Anticommuting sets for the cluster model in a field on two tetrahedra that share a corner

Each site has a spin ½ with Pauli matrices X, Y, Z, and a string is a product of these. Enclose the lowest eigenvalue E₀ of
  (a) H = −2X₁Z₂Z₃Z₄ − 2Z₁X₂Z₃Z₄ − 2Z₁Z₂X₃Z₄ − 2Z₁Z₂Z₃X₄Z₅Z₆Z₇ − 2Z₄X₅Z₆Z₇ − 2Z₄Z₅X₆Z₇ − 2Z₄Z₅Z₆X₇ − X₁ − X₂ − X₃ − 3X₄ − X₅ − X₆ − X₇
  (b) H = −2X₁Z₂Z₃Z₄ − 2Z₁X₂Z₃Z₄ − 2Z₁Z₂X₃Z₄ − 3Z₁Z₂Z₃X₄Z₅Z₆Z₇ − 2Z₄X₅Z₆Z₇ − 2Z₄Z₅X₆Z₇ − 2Z₄Z₅Z₆X₇ − 3Y₁ − 3Y₂ − 3Y₃ − 2Y₄ − 3Y₅ − 3Y₆ − 3Y₇

Bounds are rounded outwards (lower ones down, upper ones up). Percentages come from the rounded numbers as printed.

(a) Giving each term its own lowest eigenvalue, E₀ ≥ −23. These terms anticommute:
  X₁Z₂Z₃Z₄ with X₂, X₃, X₄
  Z₁X₂Z₃Z₄ with X₁, X₃, X₄
  Z₁Z₂X₃Z₄ with X₁, X₂, X₄
  Z₁Z₂Z₃X₄Z₅Z₆Z₇ with X₁, X₂, X₃, X₅, X₆, X₇
  Z₄X₅Z₆Z₇ with X₄, X₆, X₇
  Z₄Z₅X₆Z₇ with X₄, X₅, X₇
  Z₄Z₅Z₆X₇ with X₄, X₅, X₆
A sum Σ aP of mutually anticommuting strings squares to Σ a², so it is at least −√(Σ a²). Splitting the terms into such groups,
  −X₁ − 2Z₁Z₂X₃Z₄ ≥ −√(1 + 4) = −√5
  −X₂ − 2X₁Z₂Z₃Z₄ ≥ −√(1 + 4) = −√5
  −X₃ − 2Z₁X₂Z₃Z₄ ≥ −√(1 + 4) = −√5
  −3X₄ − 2Z₄Z₅Z₆X₇ ≥ −√(9 + 4) = −√13
  −X₅ − 2Z₄Z₅X₆Z₇ ≥ −√(1 + 4) = −√5
  −X₆ − 2Z₄X₅Z₆Z₇ ≥ −√(1 + 4) = −√5
  −X₇ − 2Z₁Z₂Z₃X₄Z₅Z₆Z₇ ≥ −√(1 + 4) = −√5
and E₀ ≥ −6√5 − √13 ≥ −17.0220.

Putting a = ⟨P⟩ gives Σ⟨P⟩² ≤ 1 on any such set. These inequalities can be added with weights, even where the sets overlap. The weighted sets
  2 × {Z₁Z₂X₃Z₄, X₁}
  2 × {Z₁Z₂X₃Z₄, X₄}
  2 × {Z₁X₂Z₃Z₄, X₃}
  2 × {Z₁X₂Z₃Z₄, X₄}
  3 × {X₁Z₂Z₃Z₄, X₂}
  1 × {X₁Z₂Z₃Z₄, X₃}
  4 × {Z₄Z₅Z₆X₇, X₄}
  1 × {Z₄Z₅X₆Z₇, X₄}
  3 × {Z₄Z₅X₆Z₇, X₇}
  1 × {Z₄X₅Z₆Z₇, X₄}
  3 × {Z₄X₅Z₆Z₇, X₆}
  1 × {Z₁Z₂Z₃X₄Z₅Z₆Z₇, X₁}
  3 × {Z₁Z₂Z₃X₄Z₅Z₆Z₇, X₅}
add up to 4⟨X₁Z₂Z₃Z₄⟩² + 4⟨Z₁X₂Z₃Z₄⟩² + 4⟨Z₁Z₂X₃Z₄⟩² + 4⟨Z₁Z₂Z₃X₄Z₅Z₆Z₇⟩² + 4⟨Z₄X₅Z₆Z₇⟩² + 4⟨Z₄Z₅X₆Z₇⟩² + 4⟨Z₄Z₅Z₆X₇⟩² + 3⟨X₁⟩² + 3⟨X₂⟩² + 3⟨X₃⟩² + 10⟨X₄⟩² + 3⟨X₅⟩² + 3⟨X₆⟩² + 3⟨X₇⟩² ≤ 28. By Cauchy–Schwarz, with each squared coupling divided by its coefficient in that sum,
  ⟨H⟩² ≤ 28·(4/4 + 4/4 + 4/4 + 4/4 + 4/4 + 4/4 + 4/4 + 1/3 + 1/3 + 1/3 + 9/10 + 1/3 + 1/3 + 1/3) = 1386/5,
so E₀ ≥ −16.6494.

For an upper bound, start from the state with Z₁Z₂X₃Z₄ = Z₁X₂Z₃Z₄ = X₁Z₂Z₃Z₄ = Z₄Z₅Z₆X₇ = Z₄Z₅X₆Z₇ = Z₄X₅Z₆Z₇ = Z₁Z₂Z₃X₄Z₅Z₆Z₇ = 1. With c = cos θ and s = sin θ, U = exp(iθG/2) has U†PU = cP + i·sPG if P anticommutes with G. Apply U for
  G = Z₁X₂Z₃Y₄, c₁ = 24/25, s₁ = −7/25
Only products of the fixed strings have nonzero means in the starting state, so ⟨X₁Z₂Z₃Z₄⟩ = ⟨Z₁X₂Z₃Z₄⟩ = ⟨Z₁Z₂X₃Z₄⟩ = ⟨Z₄X₅Z₆Z₇⟩ = ⟨Z₄Z₅X₆Z₇⟩ = ⟨Z₄Z₅Z₆X₇⟩ = c₁ = 24/25, ⟨Z₁Z₂Z₃X₄Z₅Z₆Z₇⟩ = 1, ⟨X₁⟩ = ⟨X₂⟩ = ⟨X₃⟩ = ⟨X₅⟩ = ⟨X₆⟩ = ⟨X₇⟩ = 0, ⟨X₄⟩ = −s₁ = 7/25. This gives ⟨H⟩ = −2·(24/25) − 2·(24/25) − 2·(24/25) − 2 − 2·(24/25) − 2·(24/25) − 2·(24/25) − 3·(7/25) = −14.36.

Hence −16.6494 ≤ E₀ ≤ −14.36, a gap of 16% of the trial energy's depth below the spectrum's mean (at 0). Numerically (uncertified) E₀ ≈ −14.9201, so the lower bound has 76% of the slack. In the numerical ground state the sets have Σ⟨P⟩² ≈ 0.90, 0.93, 0.90, 0.93, 0.90, 0.90, 0.93, 0.93, 0.90, 0.93, 0.90, 0.85, 0.85. Equality in the bound would need, among other things, ⟨X₄⟩ ≈ 0.50, ⟨X₁⟩ ≈ 0.56 and ⟨X₂⟩ ≈ 0.56, where that state has 0.26, 0.20 and 0.20.

(b) Term by term, E₀ ≥ −35. These terms anticommute:
  X₁Z₂Z₃Z₄ with Y₁, Y₂, Y₃, Y₄
  Z₁X₂Z₃Z₄ with Y₁, Y₂, Y₃, Y₄
  Z₁Z₂X₃Z₄ with Y₁, Y₂, Y₃, Y₄
  Z₁Z₂Z₃X₄Z₅Z₆Z₇ with Y₁, Y₂, Y₃, Y₄, Y₅, Y₆, Y₇
  Z₄X₅Z₆Z₇ with Y₄, Y₅, Y₆, Y₇
  Z₄Z₅X₆Z₇ with Y₄, Y₅, Y₆, Y₇
  Z₄Z₅Z₆X₇ with Y₄, Y₅, Y₆, Y₇
Grouping the terms,
  −3Y₁ − 2Z₁Z₂X₃Z₄ ≥ −√(9 + 4) = −√13
  −3Y₂ − 2Z₁X₂Z₃Z₄ ≥ −√(9 + 4) = −√13
  −3Y₃ − 2X₁Z₂Z₃Z₄ ≥ −√(9 + 4) = −√13
  −2Y₄ − 2Z₄Z₅X₆Z₇ ≥ −√(4 + 4) = −2√2
  −3Y₅ − 2Z₄Z₅Z₆X₇ ≥ −√(9 + 4) = −√13
  −3Y₆ − 3Z₁Z₂Z₃X₄Z₅Z₆Z₇ ≥ −√(9 + 9) = −3√2
  −2Z₄X₅Z₆Z₇ − 3Y₇ ≥ −√(4 + 9) = −√13
and E₀ ≥ −5√2 − 5√13 ≥ −25.0989.

The weighted sets
  5 × {Z₁Z₂X₃Z₄, Y₂}
  5 × {Z₁X₂Z₃Z₄, Y₃}
  4 × {X₁Z₂Z₃Z₄, Y₁}
  1 × {X₁Z₂Z₃Z₄, Y₂}
  1 × {X₁Z₂Z₃Z₄, Y₃}
  5 × {Z₄Z₅Z₆X₇, Y₆}
  4 × {Z₄Z₅X₆Z₇, Y₄}
  1 × {Z₄Z₅X₆Z₇, Y₅}
  1 × {Z₄Z₅X₆Z₇, Y₆}
  5 × {Z₄X₅Z₆Z₇, Y₅}
  2 × {Z₁Z₂Z₃X₄Z₅Z₆Z₇, Y₁}
  6 × {Z₁Z₂Z₃X₄Z₅Z₆Z₇, Y₇}
add up to 6⟨X₁Z₂Z₃Z₄⟩² + 5⟨Z₁X₂Z₃Z₄⟩² + 5⟨Z₁Z₂X₃Z₄⟩² + 8⟨Z₁Z₂Z₃X₄Z₅Z₆Z₇⟩² + 5⟨Z₄X₅Z₆Z₇⟩² + 6⟨Z₄Z₅X₆Z₇⟩² + 5⟨Z₄Z₅Z₆X₇⟩² + 6⟨Y₁⟩² + 6⟨Y₂⟩² + 6⟨Y₃⟩² + 4⟨Y₄⟩² + 6⟨Y₅⟩² + 6⟨Y₆⟩² + 6⟨Y₇⟩² ≤ 40. By Cauchy–Schwarz,
  ⟨H⟩² ≤ 40·(4/6 + 4/5 + 4/5 + 9/8 + 4/5 + 4/6 + 4/5 + 9/6 + 9/6 + 9/6 + 4/4 + 9/6 + 9/6 + 9/6) = 1879/3,
so E₀ ≥ −25.0267.

For an upper bound, start from the state with Y₁ = Y₂ = Y₃ = Y₄ = Y₅ = Y₆ = Y₇ = 1. Apply U in turn for
  G = Z₄X₅X₆Z₇, c₁ = 15/17, s₁ = −8/17
  G = X₁X₂Z₃Z₄, c₂ = 15/17, s₂ = −8/17
Then ⟨X₁Z₂Z₃Z₄⟩ = ⟨Z₁X₂Z₃Z₄⟩ = ⟨Z₁Z₂X₃Z₄⟩ = −s₂ = 8/17, ⟨Z₁Z₂Z₃X₄Z₅Z₆Z₇⟩ = 0, ⟨Z₄X₅Z₆Z₇⟩ = ⟨Z₄Z₅X₆Z₇⟩ = ⟨Z₄Z₅Z₆X₇⟩ = −s₁ = 8/17, ⟨Y₁⟩ = ⟨Y₂⟩ = ⟨Y₃⟩ = c₂ = 15/17, ⟨Y₄⟩ = c₁c₂ = 225/289, ⟨Y₅⟩ = ⟨Y₆⟩ = ⟨Y₇⟩ = c₁ = 15/17. This gives ⟨H⟩ = −2·(8/17) − 2·(8/17) − 2·(8/17) − 2·(8/17) − 2·(8/17) − 2·(8/17) − 3·(15/17) − 3·(15/17) − 3·(15/17) − 2·(225/289) − 3·(15/17) − 3·(15/17) − 3·(15/17) = −6672/289 ≤ −23.0865.

Hence −25.0267 ≤ E₀ ≤ −23.0865, a gap of 8.4% of the trial energy's depth below the spectrum's mean (at 0). Numerically E₀ ≈ −23.6202, so the lower bound has 72% of the slack. In the ground state the sets have Σ⟨P⟩² ≈ 0.97, 0.97, 0.97, 0.97, 0.97, 0.97, 0.72, 0.97, 0.97, 0.97, 0.78, 0.78. Equality in the bound would need, among other things, ⟨Z₁Z₂Z₃X₄Z₅Z₆Z₇⟩ ≈ 0.60, ⟨Y₄⟩ ≈ 0.80 and ⟨Z₁X₂Z₃Z₄⟩ ≈ 0.64, where that state has 0.33, 0.64 and 0.55.